Matching powers in a factorization for a well with exponential walls

(a) A particle on the line has H = −d²/dx² + V with V = (1/4)e^(−2x) − (5/2)e^(−x) + (5/2)e^x + (1/4)e^(2x) (ħ²/2m = 1). E₀ is its lowest energy. Choose the factorization so as to cancel as much of V as possible. Does it give E₀ exactly?
(b) As in (a), with V = (9/4)e^(−2x) − (15/2)e^(−x) + (5/2)e^x + (1/4)e^(2x).
(c) As in (a), with V = 4e^(−2x) − 10e^(−x) + (5/2)e^x + (1/4)e^(2x).

Bounds are rounded outwards (lower ones down, upper ones up). Gaps and percentages come from the rounded numbers as printed.

(a) Put y = e^(−x) > 0, so that y′ = −y and V = y²/4 − 5y/2 + 5/(2y) + 1/(4y²).

For real W(x), integrating ‖ψ′ + Wψ‖² by parts gives H = A†A + U, with A = d/dx + W and U = V + W′ − W². As A†A ≥ 0, E₀ ≥ inf U, and a number lies under U if the difference can be written with no negative term. Take W = ay + b + k/y, and cancel the coefficients in U of
  y²: 1/4 − a² = 0, take a = −1/2
  y: −2ab − a − 5/2 = b − 2 = 0, so b = 2
  1/y²: 1/4 − k² = 0, take k = 1/2

With W = −y/2 + 2 + 1/(2y),
  W′ = y/2 + 1/(2y) and W² = y²/4 − 2y + 7/2 + 2/y + 1/(4y²)
  U = 1/y − 7/2
  y(U + 7/2) = 1 ≥ 0
so E₀ ≥ −7/2 = −3.5, though not with equality, as U isn't constant.

It pays to cancel less. For W = 43/20 − y/2,
  W′ = y/2 and W² = y²/4 − 43y/20 + 1849/400
  U = 3y/20 − 1849/400 + 5/(2y) + 1/(4y²)
  y²(U + 6767/2000) = 3y³/20 − 1239y²/1000 + 5y/2 + 1/4 = (y − 25/6)²(3y/20 + 43/8000) + (9/1600)(y − 95/18)² ≥ 0
so E₀ ≥ −6767/2000 = −3.3835.

Upper bound. The mean energy of any trial state is at least E₀. Take ψ = φ = y^(5/2) e^(−9y/16), so that ψ′/φ = 9y/16 − 5/2. Averaging over the normalized φ², ⟨yⁿ⁺¹⟩/⟨yⁿ⟩ = 8(n + 5)/9, so ⟨1/y²⟩ = 27/256, ⟨1/y⟩ = 9/32, ⟨y⟩ = 40/9 and ⟨y²⟩ = 640/27. Then
  kinetic = ⟨81y²/256 − 45y/16 + 25/4⟩ = 15/2 − 25/2 + 25/4 = 5/4
  potential = ⟨y²/4 − 5y/2 + 5/(2y) + 1/(4y²)⟩ = 160/27 − 100/9 + 45/64 + 27/1024 = −123191/27648
and E₀ ≤ 5/4 − 123191/27648 < −3.2056.

So −3.3835 ≤ E₀ ≤ −3.2056, a gap of 7.0% of the zero-point energy (2.54). Numerically (uncertified) E₀ ≈ −3.21175. On the same scale the lower bounds −3.5000 and −3.3835 miss it by 11% and 6.8%, and the upper by 0.24%.

(b) Put y = e^(−x) > 0, so that y′ = −y and V = 9y²/4 − 15y/2 + 5/(2y) + 1/(4y²).

Take W = ay + b + k/y, and cancel the coefficients in U of
  y²: 9/4 − a² = 0, take a = −3/2
  y: −2ab − a − 15/2 = 3b − 6 = 0, so b = 2
  1/y²: 1/4 − k² = 0, take k = 1/2

With W = −3y/2 + 2 + 1/(2y),
  W′ = 3y/2 + 1/(2y) and W² = 9y²/4 − 6y + 5/2 + 2/y + 1/(4y²)
  U = 1/y − 5/2
  y(U + 5/2) = 1 ≥ 0
so E₀ ≥ −5/2 = −2.5, though not with equality, as U isn't constant.

It pays to cancel less. For W = 7/3 − 3y/2,
  W′ = 3y/2 and W² = 9y²/4 − 7y + 49/9
  U = y − 49/9 + 5/(2y) + 1/(4y²)
  y²(U + 79/36) = y³ − 13y²/4 + 5y/2 + 1/4 = (y − 5/3)²(y + 1/12) + 1/54 ≥ 0
so E₀ ≥ −79/36 > −2.195.

Upper bound. Take ψ = φ = y³ e^(−7y/4), so that ψ′/φ = 7y/4 − 3. Averaging over the normalized φ², ⟨yⁿ⁺¹⟩/⟨yⁿ⟩ = 2(n + 6)/7, so ⟨1/y²⟩ = 49/80, ⟨1/y⟩ = 7/10, ⟨y⟩ = 12/7 and ⟨y²⟩ = 24/7. Then
  kinetic = ⟨49y²/16 − 21y/2 + 9⟩ = 21/2 − 18 + 9 = 3/2
  potential = ⟨9y²/4 − 15y/2 + 5/(2y) + 1/(4y²)⟩ = 54/7 − 90/7 + 7/4 + 49/320 = −7257/2240
and E₀ ≤ 3/2 − 7257/2240 = −3897/2240 < −1.739.

So −2.195 ≤ E₀ ≤ −1.739, a gap of 15% of the zero-point energy (2.99). Numerically (uncertified) E₀ ≈ −1.7626. On the same scale the lower bounds −2.500 and −2.195 miss it by 25% and 14%, and the upper by 0.79%.

(c) Put y = e^(−x) > 0, so that y′ = −y and V = 4y² − 10y + 5/(2y) + 1/(4y²).

Take W = ay + b + k/y, and cancel the coefficients in U of
  y²: 4 − a² = 0, take a = −2
  y: −2ab − a − 10 = 4b − 8 = 0, so b = 2
  1/y²: 1/4 − k² = 0, take k = 1/2

With W = −2y + 2 + 1/(2y),
  W′ = 2y + 1/(2y) and W² = 4y² − 8y + 2 + 2/y + 1/(4y²)
  U = 1/y − 2
  y(U + 2) = 1 ≥ 0
so E₀ ≥ −2, though not with equality, as U isn't constant.

It pays to cancel less. For W = 5/2 − 2y,
  W′ = 2y and W² = 4y² − 10y + 25/4
  U = 2y − 25/4 + 5/(2y) + 1/(4y²)
  y²(U + 8/5) = 2y³ − 93y²/20 + 5y/2 + 1/4 = 2y(y − 6/5)² + (3/20)(y − 19/15)² + 7/750 ≥ 0
so E₀ ≥ −8/5 = −1.6.

Upper bound. Take ψ = φ = y^(13/4) e^(−5y/2), so that ψ′/φ = 5y/2 − 13/4. Averaging over the normalized φ², ⟨yⁿ⁺¹⟩/⟨yⁿ⟩ = (2n + 13)/10, so ⟨1/y²⟩ = 100/99, ⟨1/y⟩ = 10/11, ⟨y⟩ = 13/10 and ⟨y²⟩ = 39/20. Then
  kinetic = ⟨25y²/4 − 65y/4 + 169/16⟩ = 195/16 − 169/8 + 169/16 = 13/8
  potential = ⟨4y² − 10y + 5/(2y) + 1/(4y²)⟩ = 39/5 − 13 + 25/11 + 25/99 = −1324/495
and E₀ ≤ 13/8 − 1324/495 = −4157/3960 < −1.049.

So −1.600 ≤ E₀ ≤ −1.049, a gap of 17% of the zero-point energy (3.18). Numerically (uncertified) E₀ ≈ −1.0709. On the same scale the lower bounds −2.000 and −1.600 miss it by 29% and 17%, and the upper by 0.69%.